Two strictly correlated electrons in a double dot

In the continuous plane, the density ρ is a sum of normalized Gaussians ∝ exp(−a|r − R|²) with centres R on the z axis: weight 1.1 with a = 1 at z = 0 and weight 0.9 with a = 2 at z = 1.5. At distance d the two electrons repel with 1/d. V is the least mean repulsion of any plan, a joint distribution of their positions with density ρ.

Bounds on V are rounded outwards (lower ones down, upper ones up). Percentages come from the printed numbers.

Let s be the distance from the z axis. Each electron has ⟨z⟩ = 0.675, a variance of 0.944 in z, and ⟨s²⟩ = 0.388. The mean d² is at most 4(0.944 + 0.388), which would need a fixed centre of mass. As 1/d is falling and convex in d², V ≥ 0.433, which misses by 11% of V (in percentages, the best upper bound below stands for V). Independent electrons would repel by 1.13 (uncertified).

Putting them on opposite sides of the axis keeps ρ and maximizes d² = (z − z′)² + (s + s′)², which leaves a transport problem in the half-plane of (z, s). On a mesh, a plan that pairs cells gives an upper bound. A bilinear Kantorovich potential with u(r) + u(r′) ≤ 1/d everywhere gives V ≥ ∫ρu. Both allow for the curvature of 1/d, at most 2/d³, inside the cells, and for the density beyond the mesh.
cells | V ≥ | V ≤ | gap/V | time
18×6 | 0.442 | 0.495 | 11% | 0.2 s
30×10 | 0.4759 | 0.4888 | 2.7% | 0.5 s
48×16 | 0.4833 | 0.4871 | 0.78% | 2 s
72×24 | 0.48502 | 0.48645 | 0.29% | 21 s
108×36 | 0.48559 | 0.48620 | 0.13% | 130 s

Moving the dots, with their shapes fixed (72×24 cells):
centres | V ≥ | V ≤
0, 0.375 | 0.6396 | 0.6423
0, 0.75 | 0.5991 | 0.6014
0, 2.25 | 0.3821 | 0.3831

The rest is uncertified, from the finest mesh. For an electron at a given z, the table has the density per unit length, the mean number to its left, its partner's mean position and distance, u on and off the axis, and half the Hartree potential on the axis, which an independent partner would give. Only the potentials' slopes are comparable.
z | per length | number to the left | partner's z | distance | u, s = 0 | u, s = 0.5 | ½v_H
−1 | 0.23 | 0.09 | 1.1 | 2.3 | 0.065 | 0.051 | 0.81
−0.5 | 0.48 | 0.26 | 1.4 | 2.1 | 0.172 | 0.150 | 1.10
0 | 0.63 | 0.55 | 1.6 | 2.0 | 0.292 | 0.259 | 1.30
0.5 | 0.58 | 0.86 | 1.8 | 1.9 | 0.421 | 0.363 | 1.39
1 | 0.66 | 1.16 | −0.4 | 2.1 | 0.426 | 0.373 | 1.52
1.5 | 0.78 | 1.53 | −0.2 | 2.0 | 0.327 | 0.290 | 1.55
2 | 0.45 | 1.85 | 0.2 | 2.0 | 0.208 | 0.179 | 1.19

The plan has a correlation coefficient of −0.59 along the axis and −0.70 across it. Its mean d² is 4.314, against the limit of 5.33, and d has mean 2.070 and spread 0.17. With 1.001 electrons below z = 0.75, both lie on one side of it with probability 0.02; the least possible is 0.001, and independence gives 0.50.